O(5) quantum rotors on the star lattice

Each site of the infinite star lattice (the 3.12.12 tiling, whose triangles are joined by link bonds) has a unit vector n with 5 components, whose squared angular momentum L² has levels l(l + 3). A site has 2 triangle bonds and 1 link bond.
H = ½ Σ L_i² − 4 Σ_triangle n_i·n_j − Σ_link n_i·n_j.
Bound the ground-state energy per site, e.

Bounds are rounded outwards (lower ones down, upper ones up). Gaps come from the printed bounds.

Write the coupling as −(9/2)n·γn, where the matrix γ has 4/9 on triangle bonds and 1/9 on link bonds. Then −1 ≤ γ ≤ 1, and dropping L² gives e ≥ −9/2. Next give each bond the share |γ_ij| of its ends' kinetic energy. Its ground state is rotation invariant, and there it is |γ_ij| times the pendulum L² − 9 cos θ, with cos θ = n_i·n_j, which is tridiagonal on the zonal harmonics C_l, since cos θ C_l = ((l + 3)C_(l+1) + l C_(l−1))/(2l + 3). Its off-diagonal entries are negative, so putting any positive numbers in place of the C_l bounds it by the least ratio of a row's value to its C_l. Successive ratios C_l/C_(l−1) = 0.331, 0.214, 0.149, 0.13, 1, 1, … give at least −2.982. The shares add up to ½ per site, so e ≥ −1.491.

Completing a square gives L_i² ≥ div F_i − F_i² for any tangent field F_i. For a matrix B = b(γ), let F_i be the part of (Bn)_i tangent to the sphere, and s = n_i·(Bn)_i. Then L_i² ≥ 4(B_ii − s) + s² − (Bn)_i², and s² − 4s ≥ −4. What is left of H is a quadratic form in unit vectors, which its extreme eigenvalue bounds, so
e ≥ 2 tr b − 2 − ½ max(b² + 9γ),
with the trace taken per site and the maximum over −1 ≤ γ ≤ 1. Closed walks, with steps u = 4/9 and v = 1/9, give tr γ² = 2u² + v² = 11/27, tr γ³ = 2u³ = 128/729, tr γ⁴ = 6u⁴ + 8u²v² + v⁴ = 185/729, tr γ⁵ = 10u⁵ + 10u³v² ≈ 0.184 and tr γ⁶ = 22u⁶ + 48u⁴v² + 18u²v⁴ + v⁶ ≈ 0.193, while tr γ = 0.
b = 2.86 − 1.57γ has tr b = 2.86 and b² + 9γ = 8.1796 + 0.0196γ + 2.4649γ² ≤ 10.665, so e ≥ −1.613.
b = 3.1 − 1.64γ − 0.51γ² has tr b ≈ 2.89222 and b² + 9γ = 9.61 − 1.168γ − 0.4724γ² + 1.6728γ³ + 0.2601γ⁴ ≤ 9.903, so e ≥ −1.168.
b = 3.11 − 1.53γ − 0.51γ² − 0.2γ³ has tr b ≈ 2.86711 and b² + 9γ = 9.6721 − 0.5166γ − 0.8313γ² + 0.3166γ³ + 0.8721γ⁴ + 0.204γ⁵ + 0.04γ⁶ ≤ 9.757, so e ≥ −1.145.
The spherical model's b = √(9.37 − 9γ) has tr b ≥ 2.8112 by Gauss quadrature, so e ≥ −1.063.

From above, independent rotors with |ψ|² = exp(κ cos θ) have ⟨cos θ⟩ = m(κ) = I_(5/2)(κ)/I_(3/2)(κ) and energy ½κm − (9/2)m². At κ = 3.7, m = 0.5573 and e ≤ −0.366. Let h = 9γn. The Jastrow state |ψ|² = exp(½β Σ n·h) has, by parts, the energy (½β − ½)⟨n·h⟩. Take β = 0.38. Given the neighbours, n·h has the mean |h|m(β|h|). As m(x)/x falls, |h| ≤ 9, and ⟨h²⟩ ≥ 33 by Griffiths' inequality, ⟨n·h⟩ ≥ (11/3)m(3.42) ≥ 1.949, and e ≤ −0.604. Let |ψ|² be the distribution of the directions of Gaussian vectors, each component with covariance R = (9 + 0.93 − 9γ)^(−1/2). Their correlation ρ ≥ 0.3765 and 0.1050 across bonds gives ⟨n_i·n_j⟩ = (128/(45π))ρ ₂F₁(½, ½; 7/2; ρ²) ≥ 0.3444 and 0.09514. The kinetic energy is ⅛ of the Fisher information under rotations, which forgetting the lengths can't raise. So it is at most (5/2)(R_ii (R⁻¹)_ii − 1) ≤ 0.6728, and e ≤ 0.6728 − 4 × 0.3444 − 1/2 × 0.09514 ≤ −0.752.

The table collects the lower bounds, by the degree of b. Gaps to −0.752 are relative to the best trial state's |e|, 0.752.
method | e ≥ | gap | seconds
single bonds | −1.491 | 98% | –
degree 1 | −1.613 | 114% | 0.005
degree 2 | −1.168 | 55% | 0.01
degree 3 | −1.145 | 52% | 0.01
degree 5 | −1.076 | 43% | 0.02
degree 8 | −1.065 | 42% | 0.1
square root | −1.063 | 41% | 0.1
So −1.063 ≤ e ≤ −0.752. Second-order perturbation theory gives −(16 + 1/2 × 1)/20 ≈ −0.825, which isn't excluded. Spin waves give −9/2 + 2 × 2.709 ≈ 0.92, above a trial state.

With the coupling scaled, and the better lower bound's gap relative to the size of the upper bound:
factor | e ≥ (bonds) | e ≥ (square root) | e ≤ | state | gap
1/8 | −0.0314 | −0.0171 | −0.0127 | Jastrow | 35%
1/4 | −0.1228 | −0.0708 | −0.0498 | Jastrow | 42%
1/2 | −0.456 | −0.290 | −0.190 | Gaussian | 53%
2 | −4.26 | −3.34 | −2.58 | Gaussian | 29%
4 | −10.77 | −9.17 | −7.78 | product | 18%
16 | −56.31 | −52.33 | −49.76 | product | 5.2%